Anisotropic Rabi model: which of two sectors lies lower

A doublet (σz = ±1, σ₊ = σ₋† = |↑⟩⟨↓|) couples to an untruncated oscillator a. In units of a's quantum,
H = a†a + σz + 0.4(aσ₊ + a†σ₋) + 0.6(a†σ₊ + aσ₋).
E₁ is the lowest energy among the states that H connects to |0,↓⟩ (no quanta), and E₂ the same for |0,↑⟩. Enclose E₂ − E₁.

Bounds are rounded outwards (lower ones down, upper ones up), and pivots are rounded down. Gaps come from the printed numbers.

First sector. aσ₊ annihilates |0,↓⟩, and a†σ₊ and a†σ₋ alternately generate |0,↓⟩, |1,↑⟩, |2,↓⟩, |3,↑⟩, |4,↓⟩, …. In this chain d(n) = ⟨n|H|n⟩ and β(n) = ⟨n−1|H|n⟩², counting sites from 0.
|2j,↓⟩: d(2j) = 2j − 1, β(2j) = 0.16(2j).
|2j+1,↑⟩: d(2j+1) = (2j+1) + 1 = 2j + 2, β(2j+1) = 0.36(2j+1).
Thus d = −1, 2, 1, 4, 3, 6, 5, 8, … and β = 0, 0.36, 0.32, 1.08, 0.64, 1.8, 0.96, 2.52, ….

Second sector. aσ₋ annihilates |0,↑⟩, and a†σ₋ and a†σ₊ alternately generate |0,↑⟩, |1,↓⟩, |2,↑⟩, |3,↓⟩, |4,↑⟩, ….
|2j,↑⟩: d(2j) = 2j + 1, β(2j) = 0.36(2j).
|2j+1,↓⟩: d(2j+1) = (2j+1) − 1 = 2j, β(2j+1) = 0.16(2j+1).
Thus d = 1, 0, 3, 2, 5, 4, 7, 6, … and β = 0, 0.16, 0.72, 0.48, 1.44, 0.8, 2.16, 1.12, ….

In the first sector, ψ = (20, −4, 1) has Σψ² = 417 and Σdψ² = −400 + 32 + 1 = −367, and the links subtract 2(80√0.36 + 4√0.32) ≥ 100.52, so ⟨H⟩ ≤ (−367 − 100.52)/417 ≤ −1.121. For any weight q > 0, a link can lower the energy by at most qψ(n)² + (β/q)ψ(n−1)², by a completed square. So H ≥ diag R, with R(n) = d(n) − q(n) − β(n+1)/q(n+1) and q(0) = 0. In the second sector, q(2j) = 0.9(2j) and q(2j+1) = 0.64(2j+1) give
R(2j) = 2j + 1 − 0.9(2j) − 0.25 = 0.2j + 0.75,
R(2j+1) = 2j − 0.64(2j+1) − 0.4 = 0.72j − 1.04.
Beyond site 3, R(n) ≥ R(5) = 0.4 ≥ x = −0.351, so there the pivots of H − x, eliminated inwards by p(n) = d(n) − x − β(n+1)/p(n+1), are at least q(n). From q(4) = 3.6, rounding down:
p(3): 2.351 − 1.44/3.6 → 1.951
p(2): 3.351 − 0.48/1.951 → 3.104
p(1): 0.351 − 0.72/3.104 → 0.119
p(0): 1.351 − 0.16/0.119 → 0.006
All are positive, so E₂ ≥ −0.351 > −1.121 ≥ E₁.

Conversely, for E₂, ψ = (15, −50, 13, −4) has Σψ² = 2910 and Σdψ² = 225 + 507 + 32 = 764, and the links subtract 2(750√0.16 + 650√0.72 + 52√0.48) ≥ 1775.1, so ⟨H⟩ ≤ (764 − 1775.1)/2910 ≤ −0.347. For E₁, q(2j) = 0.8(2j) and q(2j+1) = 0.8(2j+1) give
R(2j) = 2j − 1 − 0.8(2j) − 0.45 = 0.4j − 1.45,
R(2j+1) = 2j + 2 − 0.8(2j+1) − 0.2 = 0.4j + 1.
Beyond site 3, R(n) ≥ R(4) = −0.65 ≥ x = −1.123, and from q(4) = 3.2:
p(3): 5.123 − 0.64/3.2 → 4.923
p(2): 2.123 − 1.08/4.923 → 1.903
p(1): 3.123 − 0.32/1.903 → 2.954
p(0): 0.123 − 0.36/2.954 → 0.001
Hence 0.77 ≤ E₂ − E₁ ≤ −0.347 + 1.123 = 0.776.

With more digits, and the two gaps' sum relative to the splitting of about 0.772:
last site kept | E₁ | E₂ | both gaps/splitting | decided | time
1 | [−1.1232, −1.1155] | [−0.51, −0.14] | 0.49 | yes | 6 ms
2 | [−1.1229, −1.1211] | [−0.351, −0.335] | 0.023 | yes | 8 ms
3 | [−1.121882, −1.121852] | [−0.3505, −0.3477] | 0.0037 | yes | 7 ms
4 | [−1.1218780, −1.1218750] | [−0.349528, −0.349434] | 1.3e-4 | yes | 5 ms
5 | [−1.121876641, −1.121876593] | [−0.3495090, −0.3495017] | 9.5e-6 | yes | 9 ms
So 0.7723675 ≤ E₂ − E₁ ≤ 0.7723750 from the last row, against 1 without the coupling. The last row's upper states have ⟨a†a⟩ ≈ 0.0469 and ⟨σz⟩ ≈ −0.921, against ⟨a†a⟩ ≈ 1.00 and ⟨σz⟩ ≈ −0.723 (uncertified).

With the couplings scaled by λ:
λ | E₂ − E₁
0.25 | [0.982, 0.983]
0.5 | [0.934, 0.935]
0.75 | [0.861, 0.862]
1 | [0.772, 0.773]
1.25 | [0.672, 0.673]
1.5 | [0.565, 0.566]
2 | [0.349, 0.350]